An electron and a repulsive charge in a spherical cavity with a Neumann wall: Temple and Lehmann bounds

In effective atomic units, H = −½∇² + 1/r acts in the 3D continuum region r < 5, with ∂ψ/∂r = 0 at r = 5. Enclose E, the lowest level with ℓ = 3. Levels are counted within that sector.

Bounds, including intermediate ones, are rounded outwards (lower ones down, upper ones up). Gaps and percentages come from the printed numbers.

If E < ρ ≤ E₂, the second level, then (H − E)(H − ρ) ≥ 0. That gives Temple's E ≥ ⟨H⟩ − variance/(ρ − ⟨H⟩) whenever ⟨H⟩ < ρ. Since 1/r ≥ 0.2, and the second level without it is at least 1.473, E₂ ≥ 1.673. Rounding down, take ρ = 1.6.

Put r = 5x and write the radial function as r³ f(x). On 0 < x < 1,
  Hf = [−x f″ − 8f′ + 10f]/(50x).
The measure is x⁸ dx, and f needs f′(1) = −3f(1). The first three basis functions are
  f₁ = 4 − 3x,  Hf₁ = (32/25)/x − 3/5
  f₂ = 5x − 4x²,  Hf₂ = −(4/5)/x + 61/25 − (4/5)x
  f₃ = 6x² − 5x³,  Hf₃ = −54/25 + (21/5)x − x²
i, j | ⟨fᵢ, fⱼ⟩ | ⟨fᵢ, Hfⱼ⟩ | ⟨Hfᵢ, Hfⱼ⟩
1, 1 | 97/495 | 19/150 | 359/4375
1, 2 | 2/11 | 2903/24750 | 5959/78750
2, 2 | 73/429 | 551/4950 | 2164/28875
1, 3 | 145/858 | 599/5500 | 2899/41250
2, 3 | 29/182 | 4529/42900 | 611/8250
3, 3 | 41/273 | 5107/50050 | 2763/35750

Alone, f₁ has ⟨H⟩ = 627/970 ≈ 0.64639175 and variance 9.2292e-4. Subtracting 9.2292e-4/0.95361 ≈ 0.00096782 gives E ≥ 0.645423.
The 2×2 secular equation 571875ε² − 1423250ε + 680927 = 0 has roots 0.64624 and 1.8426 (rounded up), so E ≤ 0.64624. Lehmann's vector, which maximizes the Temple bound, is near
  f = 6f₁ − f₂ = 24 − 23x + 4x²,
  Hf = (212/25)/x − 151/25 + (4/5)x,
with ⟨H⟩ ≈ 0.647208 and variance 0.001707. Subtracting 0.001707/0.9528 ≈ 0.001792 gives E ≥ 0.64541.
The 3×3 secular equation ε³ − 5.935085ε² + 9.733378ε − 4.080376 ≈ 0 has roots 0.64595, 1.8219 and 3.4673 (rounded up), so E ≤ 0.64595. Lehmann's vector is near
  f = 7f₁ + 25f₂ − 13f₃ = 28 + 104x − 178x² + 65x³,
  Hf = −(276/25)/x + 2122/25 − (373/5)x + 13x²,
with ⟨H⟩ ≈ 0.64595348 and variance 6.665e-6. Subtracting 6.665e-6/0.9540 ≈ 0.00000699 gives E ≥ 0.64594649.

More polynomials close the gap, which is given relative to Δ = E₂ − E ≈ 1.16:
functions | Ritz upper | Temple with Ritz's vector | Lehmann lower | gap/Δ | seconds
1 | 0.64640 | 0.64542 | 0.64542 | 8.4e-4 | 0.001
2 | 0.64624 | 0.64528 | 0.64545 | 6.8e-4 | 0.002
3 | 0.6459500 | 0.6459462 | 0.6459466 | 2.9e-6 | 0.003
4 | 0.6459495 | 0.6459474 | 0.6459477 | 1.6e-6 | 0.004
6 | 0.6459492278 | 0.6459492263 | 0.6459492266 | 1.0e-9 | 0.006

The lower bound that each floor gives, with three functions (the last is min Hψ/ψ for a polynomial with one node):
floor | ρ | Lehmann
potential's minimum | 1.673 | 0.64594699
local energy | 1.8 | 0.64594830
At ρ = 1.6, raising the lower bound from 0.6459466 to 0.6459492266 closes 77% of the 3-function gap.

The sector's lowest level of H + g/r is concave in g, with slope ⟨1/r⟩. Local-energy bounds put it above 0.669645 at g = 0.1, above 0.622228 at g = −0.1 and below 0.645950 at g = 0. The two chords give 0.23695 ≤ ⟨1/r⟩ ≤ 0.23722.